A separable force with a repulsive part

(a) An s wave u(r), with u(0) = 0, has the energy ∫u′² − g(∫Au)² + h(∫Bu)², where A = e^(−r/2) + e^(−r), B = e^(−2r), g = 12 and h = 12. Enclose its lowest energy E₀.
(b) As in (a), with h = 100.
(c) As in (a), with h = 200.

Bounds are rounded outwards (lower ones down, upper ones up), and the test's values are rounded towards 1. Gaps and percentages come from the rounded numbers as printed.

(a) Dropping both positive terms, E₀ ≥ −g∫A² = −12(1 + 2/3 + 2/3 + 1/2) = −34. To keep the kinetic energy, let [·, ·] be the form of the inverse of κ² − d²/dr², so that [e^(−ar), e^(−br)] = 1/((a + b)(a + κ)(b + κ)). By Cauchy–Schwarz, E₀ ≥ −κ² exactly when g([A, A] − [A, B]²/(1/h + [B, B])) ≤ 1.

Without the repulsion, κ = 11/2 passes, as g[A, A] = 12(1/36 + 2/117 + 2/117 + 2/169) = 449/507 ≤ 1. So E₀ ≥ −121/4.

At κ = 16/3, [A, A] = 36/1225 + 12/665 + 12/665 + 9/722 = 68937/884450, [A, B] = 18/1925 + 3/418 = 1209/73150 and [B, B] = 9/1936. The test gives 12(68937/884450 − (1209/73150)²/(511/5808)) ≤ 0.9, so E₀ ≥ −256/9.

At κ = 5, [A, A] = 4/121 + 2/99 + 2/99 + 1/72 = 761/8712, [A, B] = 4/385 + 1/126 = 127/6930 and [B, B] = 1/196. The test gives 12(761/8712 − (127/6930)²/(13/147)) ≥ 1.0026, so E₀ < −25.

So −28.5 ≤ E₀ ≤ −25.0, a gap of 14% of the binding energy. Numerically (uncertified) E₀ ≈ −25.08. On the same scale the lower bounds −34.0, −30.3 and −28.5 miss it by 36%, 21% and 14%, and the upper by 0.32%.

(b) Dropping both positive terms, E₀ ≥ −g∫A² = −12(1 + 2/3 + 2/3 + 1/2) = −34.

Without the repulsion, κ = 11/2 passes, as g[A, A] = 12(1/36 + 2/117 + 2/117 + 2/169) = 449/507 ≤ 1. So E₀ ≥ −121/4.

At κ = 9/2, [A, A] = 1/25 + 4/165 + 4/165 + 2/121 = 953/9075, [A, B] = 4/325 + 4/429 = 232/10725 and [B, B] = 1/169. The test gives 12(953/9075 − (232/10725)²/(269/16900)) ≤ 0.908, so E₀ ≥ −81/4.

At κ = 4, [A, A] = 4/81 + 4/135 + 4/135 + 1/50 = 521/4050, [A, B] = 2/135 + 1/90 = 7/270 and [B, B] = 1/144. The test gives 12(521/4050 − (7/270)²/(61/3600)) ≥ 1.067, so E₀ < −16.

So −20.3 ≤ E₀ ≤ −16.0, a gap of 24% of the binding energy. Numerically (uncertified) E₀ ≈ −17.61. On the same scale the lower bounds −34.0, −30.3 and −20.3 miss it by 93%, 72% and 15%, and the upper by 9.1%.

(c) Dropping both positive terms, E₀ ≥ −g∫A² = −12(1 + 2/3 + 2/3 + 1/2) = −34.

Without the repulsion, κ = 11/2 passes, as g[A, A] = 12(1/36 + 2/117 + 2/117 + 2/169) = 449/507 ≤ 1. So E₀ ≥ −121/4.

At κ = 11/3, [A, A] = 36/625 + 6/175 + 6/175 + 9/392 = 36537/245000, [A, B] = 36/2125 + 3/238 = 879/29750 and [B, B] = 9/1156. The test gives 12(36537/245000 − (879/29750)²/(739/57800)) ≤ 0.971, so E₀ ≥ −121/9.

At κ = 7/2, [A, A] = 1/16 + 1/27 + 1/27 + 2/81 = 209/1296, [A, B] = 1/55 + 4/297 = 47/1485 and [B, B] = 1/121. The test gives 12(209/1296 − (47/1485)²/(321/24200)) ≥ 1.028, so E₀ < −49/4.

So −13.45 ≤ E₀ ≤ −12.25, a gap of 9.4% of the binding energy. Numerically (uncertified) E₀ ≈ −12.817. On the same scale the lower bounds −34.00, −30.25 and −13.45 miss it by 165%, 136% and 4.9%, and the upper by 4.4%.